Ground-space overlaps and the gap of a 5-state chain with a matrix-product ground state

On an infinite chain with the states |0⟩, |1⟩, |2⟩, |3⟩, |4⟩, Ω has amplitudes ⋯A(s₁)A(s₂)⋯, where
A(0) = [[0,1,−1], [0,0,0], [0,0,0]]
A(1) = [[1,0,0], [0,0,1], [0,−1,1]]
A(2) = [[0,1,0], [1,0,0], [−1,0,0]]
A(3) = [[0,0,1], [1,0,0], [1,0,0]]
A(4) = [[2,0,0], [0,−1,−1], [0,1,0]]
In H = Σhᵢ, each h projects 2 adjacent sites on the kernel of their density matrix in Ω. Bound the bulk gap Δ.

All bounds are rounded outwards (lower ones down, upper ones up). Percentages come from the printed bounds.

The entries of A(s₁)A(s₂) give the 2-site states that occur in Ω:
(1,1): 2|02⟩ + |11⟩ + 2|14⟩ + |22⟩ + |23⟩ − |32⟩ + |33⟩ + 2|41⟩ + 4|44⟩
(1,2): |01⟩ − 2|04⟩ + |10⟩ + |12⟩ − |24⟩ − |31⟩ + |34⟩ + 2|40⟩ + 2|42⟩
(1,3): −|04⟩ − |10⟩ + |13⟩ + |21⟩ − |24⟩ + |31⟩ − 2|40⟩ + 2|43⟩
(2,1): −|12⟩ + |13⟩ + |21⟩ + 2|24⟩ + |31⟩ + 2|34⟩ − 2|43⟩
(2,2): −|11⟩ + |14⟩ + |20⟩ + |22⟩ + |30⟩ + |32⟩ + |41⟩
(2,3): |11⟩ − |20⟩ + |23⟩ − |30⟩ + |33⟩ − 2|41⟩ + |44⟩
(3,1): −2|12⟩ − |21⟩ − 2|24⟩ + |31⟩ + 2|34⟩ + |42⟩ + |43⟩
(3,2): −|11⟩ + 2|14⟩ − |20⟩ − |22⟩ + |30⟩ + |32⟩ − |44⟩
(3,3): |14⟩ + |20⟩ − |23⟩ − |30⟩ + |33⟩ + |41⟩ − |44⟩
They span 9 of 25 dimensions. Products of length 2 span all 3×3 matrices and 3 sites have exactly 9 zero-energy states. So on any longer stretch those differ only by their end indices, and Ω is the infinite chain's only one.

Lower bounds. Let εₘ be the least nonzero level of m consecutive terms with open ends. Terms more than 1 apart commute, so their products are ≥ 0, and ‖h‖ ≤ 1. Squaring the block and adding its translates, as Knabe did, then gives Δ ≥ (mεₘ − 1)/(m − 1), which no length below makes positive. A semidefinite program also looks for a γ for which H² − γH splits into positive m-term pieces and positive distant products, so Δ ≥ γ.
m | largest matrix | εₘ ≥ | unknowns in the program | γ | seconds
2 | 62 | 0.1079 | 59 | fails (≈ −0.51) | 0.08
3 | 312 | 0.1027 | – | not run | 0.09

The transfer map E(X) = ΣA(s)XA(s)ᵀ is [[5,2,−1,−1,2], [2,1,1,1,2], [0,−1,0,−2,1], [0,−1,−2,0,1], [2,2,−1,−1,1]] on X₁₁,X₂₂,X₂₃,X₃₂,X₃₃ and [[−2,−1,1,1], [1,1,−1,1], [1,1,−2,−1], [−1,1,1,1]] on X₁₂,X₁₃,X₂₁,X₃₁. From (x + 1)(x − 1)(x − 2)²(x − 7)(x² + 3x + 4)(x² + 3x + 6) = 0 its top eigenvalue is λ = 7, with left eigenvector L = [[19,0,0], [0,10,−2], [0,−2,9]] and right R = diag(2, 1, 1). The next in modulus is 2.449e^(±0.71πi), so the correlation length is 0.952.

Inner products of n-site ground states are entries of Eⁿ, here block by block:
E²: [[33,18,−3,−3,14], [16,7,−5,−5,10], [0,3,2,−2,−3], [0,3,−2,2,−3], [16,10,1,1,7]]; [[3,3,−2,−3], [−3,0,3,4], [−2,−3,3,3], [3,4,−3,0]]
E³: [[229,118,−23,−23,110], [114,69,−9,−9,46], [0,−3,10,2,3], [0,−3,2,10,3], [114,54,−15,−15,61]]; [[−2,−5,1,5], [5,10,−5,−2], [1,5,−2,−5], [−5,−2,5,10]]
They fix δ = ‖G_XY G_YZ − G_XYZ‖, where G projects on the zero-energy states of adjacent stretches X, Y, Z. Following Fannes, Nachtergaele and Werner, cover the chain by blocks XY of m terms, s = |X| = |Z| sites apart. Each is at least εₘ(1 − G), and those projectors add up to an operator with gap at least 1 − 2δ. Averaging over the s placements gives Δ ≥ (s/m)εₘ(1 − 2δ):
2+1+2 sites: δ ≤ 0.77, no bound
2+2+2 sites: δ ≤ 0.344, Δ ≥ (2/3)·0.1027·0.312 ≥ 0.0213
Nachtergaele's martingale method instead sorts an excitation by the leftmost site Z at which it leaves the ground space. If YZ has n sites and m terms, X is infinite and δ√n < 1, then Δ ≥ εₘ(1 − δ√n)²/m:
∞+2+1 sites: δ ≤ 0.377, δ√3 ≤ 0.653, Δ ≥ 0.1079·0.347²/2 ≥ 0.00649
∞+3+1 sites: δ ≤ 0.083, δ√4 ≤ 0.166, Δ ≥ 0.1027·0.834²/3 ≥ 0.0238

One site has density matrix [[38,0,19,−19,0], [0,62,0,0,57], [19,0,65,2,0], [−19,0,2,49,0], [0,57,0,0,185]]/399. A single mode Σₓe^(ikx)(Oₓ − ⟨O⟩)Ω is orthogonal to Ω, so Δ is at most its energy f/S, where f and S are the Fourier sums over all x of ⟨O₀†HOₓ⟩ and of the connected Cₓ = ⟨O₀†Oₓ⟩. Cₓ and S come from unrounded values. The 9 best distinct bounds from the |s⟩⟨t|, with k the best multiple of π/2 or π/3 for each O:
O | ⟨O⟩ | C₀, C₁, C₂ | f | k | S | Δ ≤
|1⟩⟨0| | 0 | 2/21, 1/147, 1/147 | 0.09313 + 0.01466 cos k | π | 605/6048 | 0.785
|1⟩⟨3| | 0 | 7/57, 5/399, 6/931 | 0.1293 + 0.01193 cos k | 0 | 0.1645 | 0.859
|2⟩⟨4| | 0 | 185/399, −82/2793, 0.00542 | 0.4967 + 0.01286 cos k | π | 0.5261 | 0.920
|3⟩⟨1| | 0 | 62/399, 5/399, 6/931 | 0.1709 + 0.01410 cos k | 0 | 0.1971 | 0.939
|3⟩⟨4| | 0 | 185/399, −12/931, −97/19551 | 0.4869 + 0.008414 cos k | 2π/3 | 0.5015 | 0.963
|4⟩⟨0| | 0 | 2/21, −2/147, −4/1029 | 0.09004 − 0.01251 cos k | 2π/3 | 0.1150 | 0.838
|4⟩⟨1| | 1/7 | 377/2793, 2/49, 2/343 | 0.1221 + 0.06631 cos k | 0 | 643/2793 | 0.819
|4⟩⟨2| | 0 | 65/399, −82/2793, 0.00542 | 0.1217 + 0.01784 cos k | π | 137/608 | 0.461
|4⟩⟨3| | 0 | 7/57, −12/931, −97/19551 | 0.09693 + 0.005054 cos k | 2π/3 | 0.1607 | 0.588
Optimizing a plane wave of one tensor that replaces the A's on 1, 2, 3 sites (36, 180, 900 parameters, 5 s) gives Δ ≤ 0.119, 0.102, 0.101 at k = π.

So 0.0238 ≤ Δ ≤ 0.101, a width of 76% of the upper bound. Overlapping blocks reach 21% of the upper bound, and the martingale method 24%.